Lowest level of a quantum-well structure with 200 meV barriers

In this cross-section the outer rectangles reach to infinity. The inner columns are 4, 3 and 6 nm wide, and the inner rows, from the top, 5 and 3 nm high.

  1   [2]   3   [4]   5
  6   [7]  [8]  [9]  10
 11  [12]  13  [14]  15
 16  [17]  18   19   20

Brackets mark the well material, with V = 0 and effective mass m = 0.2. Elsewhere V = 200 meV and m = 0.22. Bound the lowest level E of −∇·c∇ + V in the plane, where c = (38.1/m) meV·nm², and its binding energy below the continuum of the quantum wells. Where is the coarse lower bound's slack?

Bounds, including those on the binding energy, are rounded outwards (lower ones down, upper ones up). Gaps and binding energies come from the printed bounds.

In meV and nm, c = 190.5 in the well and 173.2 outside. Motion along any one column or row costs at least that line's one-dimensional lowest level ε.

line | well widths | ε ≥
column 1, 6, 11, 16 | no well | 200
column 2, 7, 12, 17 | unbounded | 0
column 3, 8, 13, 18 | 5 nm | 37.2
column 4, 9, 14, 19 | unbounded | 0
column 5, 10, 15, 20 | no well | 200
row 1, 2, 3, 4, 5 | 4 nm and 6 nm | 28.6
row 6, 7, 8, 9, 10 | 13 nm | 8.2
row 11, 12, 13, 14, 15 | 4 nm and 6 nm | 28.6
row 16, 17, 18, 19, 20 | 4 nm | 50.1

The outermost lines put the continuum's edge between 28.6831 and 28.6832. With ε as the potential along the other axis, and the smaller c throughout, the adiabatic bound is E ≥ 17.9 by columns and 21.3 by rows. Hard walls around a 6 nm strip give E ≤ 190.5×π²/36 ≤ 52.3, too high to show binding.

Hersch's method gives each shared border its own number p, and adds p∫ψ² over that border to the energy on one side and −p∫ψ² on the other, which changes nothing in total. Each rectangle then separates into intervals with these Robin coefficients at their ends (c∂ψ/∂n + pψ = 0), and E is at least the lowest rectangle's level. The table gives each interval's two coefficients and its ground state, with rounded constants and coordinates measured within the rectangle, and adds up the exact levels, each rounded down.

rectangle | x ends: ground state | y ends: ground state | level ≥
1 | (open, −172): exp(0.993x) | (−24, open): exp(−0.139y) | 200 − 170.9 − 3.4 = 25.7
2 | (172, 84): sin(0.464x + 0.47) | (−54, open): exp(−0.283y) | 41.0 − 15.4 = 25.6
3 | (−84, −140): cosh(0.846x − 0.65) | (−92, open): exp(−0.531y) | 200 − 124.1 − 48.9 = 27.0
4 | (140, 172): sin(0.378(6−x) + 0.40) | (−18, open): exp(−0.0945y) | 27.2 − 1.8 = 25.4
5 | (−172, open): exp(−0.993x) | (−10, open): exp(−0.0577y) | 200 − 170.9 − 0.6 = 28.5
6 | (open, −176): exp(1.02x) | (16, 24): cos(0.204y − 0.42) | 200 − 178.9 + 7.2 = 28.3
7 | (176, −22): sin(0.211x + 0.23) | (52, 54): cos(0.299y − 0.74) | 8.5 + 17.0 = 25.5
8 | (22, −24): cosh(0.135x + 1.3) | (132, 92): sin(0.390y + 0.51) | −3.5 + 28.9 = 25.4
9 | (24, 176): sin(0.282(6−x) + 0.30) | (44, 18): cos(0.233y − 0.78) | 15.1 + 10.3 = 25.4
10 | (−176, open): exp(−1.02x) | (24, 10): cos(0.187y − 0.64) | 200 − 178.9 + 6.0 = 27.1
11 | (open, −176): exp(1.02x) | (56, −16): sin(0.195y + 0.54) | 200 − 178.9 + 6.5 = 27.6
12 | (176, 70): sin(0.450x + 0.45) | (66, −52): sinh(0.256y + 0.95) | 38.6 − 12.5 = 26.1
13 | (−70, −92): cosh(0.641x − 0.74) | (76, −132): cosh(0.766y + 0.65) | 200 − 71.3 − 101.8 = 26.9
14 | (92, 178): sin(0.357(6−x) + 0.36) | (184, −44): sin(0.112y + 0.12) | 24.2 + 2.3 = 26.5
15 | (−178, open): exp(−1.03x) | (122, −24): sin(0.240y + 0.33) | 200 − 183.0 + 9.9 = 26.9
16 | (open, −164): exp(0.947x) | (open, −56): exp(0.323y) | 200 − 155.4 − 18.2 = 26.4
17 | (164, 146): sin(0.506x + 0.53) | (open, −66): exp(0.346y) | 48.8 − 22.9 = 25.9
18 | (−146, −120): cosh(0.902(3−x) − 1.0) | (open, −76): exp(0.439y) | 200 − 141.0 − 33.4 = 25.6
19 | (120, 122): sin(0.364(6−x) + 0.48) | (open, −184): exp(1.06y) | 200 + 22.8 − 195.5 = 27.3
20 | (−122, open): exp(−0.704x) | (open, −122): exp(0.704y) | 200 − 86.0 − 86.0 = 28.0

Hence E ≥ 25.4, set by rectangles 4, 8 and 9. Subdividing tightens this. Each row below uses the optimal p on its grid for the lower bound, and Rayleigh–Ritz with piecewise biquadratic functions for the upper one. Those end in exponential tails.

parts per inner side | per open side | numbers p | lower | upper | gap/binding | time
1 | 1 | 31 | 25.67 | 28.05 | 114% | 8 ms
2 | 2 | 142 | 26.23 | 26.78 | 26% | 20 ms
4 | 4 | 604 | 26.48 | 26.62 | 6.7% | 60 ms
8 | 8 | 2488 | 26.564 | 26.596 | 1.5% | 0.3 s
16 | 17 | 10676 | 26.5867 | 26.5946 | 0.38% | 2.2 s

It binds by 2.0885 to 2.0965 meV (the table divides by the first), where the adiabatic bound allows 7.4 and the certificate 3.3.

With undivided rectangles, the best p makes all 20 levels equal, and their Lagrange multipliers act as probabilities. On the best trial state the 20 inequalities have a total slack of 26.5946 − 25.67 ≈ 0.92. The shares, uncertified, are:

rectangle | multiplier | trial probability | slack
9 | 32.9% | 35.7% | 20.8%
4 | 35.7% | 34.8% | 18.6%
8 | 14.0% | 12.3% | 7.8%
7 | 6.2% | 5.8% | 4.0%
14 | 5.1% | 5.3% | 4.1%
3 | 1.4% | 1.6% | 33.4%
2 | 1.4% | 1.3% | 3.8%
12 | 1.1% | 0.9% | 2.4%
13 | 0.6% | 0.7% | 4.2%
5 | 0.7% | 0.6% | 0.1%
the other ten together | 0.9% | 1.0% | 0.8%